Grand potential of free fermions on a three-dimensional net with coordination 5, 6 and 9 at T = 1

The infinite net has sites A, B and C in each cell (r₁,r₂,r₃). The bonds are A–A(1,0,0), A–B, A–B(1,−1,0), A–C(0,0,−1), B–B(1,0,0), B–B(0,1,0), B–B(1,−1,0), B–C, C–C(1,0,0), C–C(0,1,0) and their translates, where a bare letter means cell 0. Spinless fermions hop with the one-particle matrix h, whose elements are −1 on every bond, at zero chemical potential. With Boltzmann's constant 1, bound W = −T ln 2 − Ω, where Ω is the grand potential per site.

Bounds are rounded outwards (lower ones down, upper ones up), and the gaps between them come from the printed numbers.

Over h's eigenvalues ε, Ω = ⟨ε⟩/2 − T⟨ln 2cosh(ε/2T)⟩. So W is the mean of g(x) = ln cosh((1/2)√x) over the spectrum of x = h². As a sum of T ln(1 + x/ν²) over Matsubara frequencies ν, g has derivatives of alternating sign. The absolute entries of h map the site weights (1, 2, 1) to (7, 15, 7), at most 15/2 times as much, so x ≤ 225/4.

Summing the squares in a row of hᵏ gives the diagonal of h²ᵏ.
At A, h²: 5×1² = 5; h⁴: 5² + 2×3² + 4×2² + 15×1² = 74; h⁶: 2×18² + 2×13² + 12² + 4×6² + 10×5² + 4×4² + 14×3² + 9×2² + 22×1² = 1772.
At B, h²: 9×1² = 9; h⁴: 9² + 4×3² + 16×2² + 17×1² = 198; h⁶: 2×26² + 2×25² + 2×21² + 3×18² + 16² + 2×9² + 4×8² + 2×7² + 10×6² + 10×5² + 2×4² + 32×3² + 6×2² + 22×1² = 6204.
At C, h²: 6×1² = 6; h⁴: 6² + 10×2² + 12×1² = 88; h⁶: 18² + 2×15² + 2×14² + 12² + 2×7² + 2×6² + 4×5² + 2×4² + 28×3² + 4×2² + 22×1² = 1902.

For k = 0, 1, …, the moments mₖ = ⟨xᵏ⟩ begin 1, 20/3, 120, 9878/3, 113392, 13265420/3, 185172106, 8102092630. The means of (225/4 − x)xᵏ begin 595/12, 255, 10372/3, 143641/2, 5869480/3, 63554519.

A Gauss, Radau or Lobatto rule replaces the spectrum by a few weighted nodes with the same moments up to order K, fixing none, one or both ends of x's range as nodes. The others are the roots of a polynomial that is orthogonal under the weight which vanishes at those ends. The rule integrates a Hermite interpolant of g, whose remainder has one sign, so rules with a node at 0 give lower bounds and the others upper bounds.
K = 1: Lobatto gives (119/135) g(0) + (16/135) g(225/4), so W ≥ 0.362.
   Gauss gives g(20/3), so W ≤ 0.671.
K = 2: Radau gives (17/27) g(0) + (10/27) g(18), so W ≥ 0.534.
   Radau gives 0.9702 g(36/7) + (128/4293) g(225/4) ≈ 0.5232 + 0.0912, so W ≤ 0.615.
K = 3: Lobatto gives 0.54712 g(0) + 0.44055 g(13.56) + 0.012331 g(225/4) ≈ 0 + 0.5167 + 0.0377, so W ≥ 0.554.
   Gauss, from the roots of 340x² − 11217x + 33980, gives 0.8745 g(3.374) + 0.125454 g(29.6167) ≈ 0.3263 + 0.2550, so W ≤ 0.582.
K = 4: Radau, from the roots of 16990x² − 811860x + 6222119, gives 0.4578 g(0) + 0.49087 g(9.5878) + 0.05132 g(38.20) ≈ 0 + 0.4414 + 0.1231, so W ≥ 0.5645.
   Radau, from the roots of x² − 25.1828x + 59.7839, gives 0.80926 g(2.6536) + 0.184155 g(22.5292) + 0.006584 g(225/4) ≈ 0.24313 + 0.31099 + 0.02013, so W ≤ 0.5743.
K = 5: Lobatto, from the roots of x² − 39.40x + 252.5, gives 0.41757 g(0) + 0.50157 g(8.056) + 0.077184 g(31.34) + 0.0036786 g(225/4) ≈ 0 + 0.3927 + 0.1628 + 0.0112, so W ≥ 0.5667.
   Gauss, from the roots of 76987x³ − 4640284x² + 59915138x − 96092702, gives 0.70925 g(1.8648) + 0.2615127 g(15.65568) + 0.029235 g(42.753) ≈ 0.15388 + 0.34105 + 0.07536, so W ≤ 0.5703.

Gaps are relative to the last row's midpoint, W ≈ 0.569, and some odd K are skipped.
K | W ≥ | W ≤ | gap/W
6 | 0.5681 | 0.5695 | 0.25%
7 | 0.56840 | 0.56892 | 0.091%
8 | 0.56858 | 0.56879 | 0.037%
10 | 0.568658 | 0.568691 | 0.0058%
12 | 0.5686706 | 0.5686758 | 0.00091%
14 | 0.56867262 | 0.56867347 | 0.00015%
These rules and 14 exact moments took 0.4 s. The high-temperature series begins 5/6 − 5/8 + 4939/4320 − 120479/40320 ≈ −1.636, with growing terms from the second on. At K = 8, knowing only x ≤ 225/2 gives W ≤ 0.56886, and having no ceiling W ≤ 0.56892, which multiply the gap by 1.3 and 1.6.

The derivatives of ½√x tanh(√x/2T) and of √x alternate too. At K = 14, the first gives the energy −0.871571 ≤ ⟨H − μN⟩ ≤ −0.871559 per site, hence for the entropy s = (⟨H − μN⟩ − Ω)/T, 0.390248 ≤ s ≤ 0.390262. The second gives −1.054 ≤ Ω ≤ −1.018 at T = 0.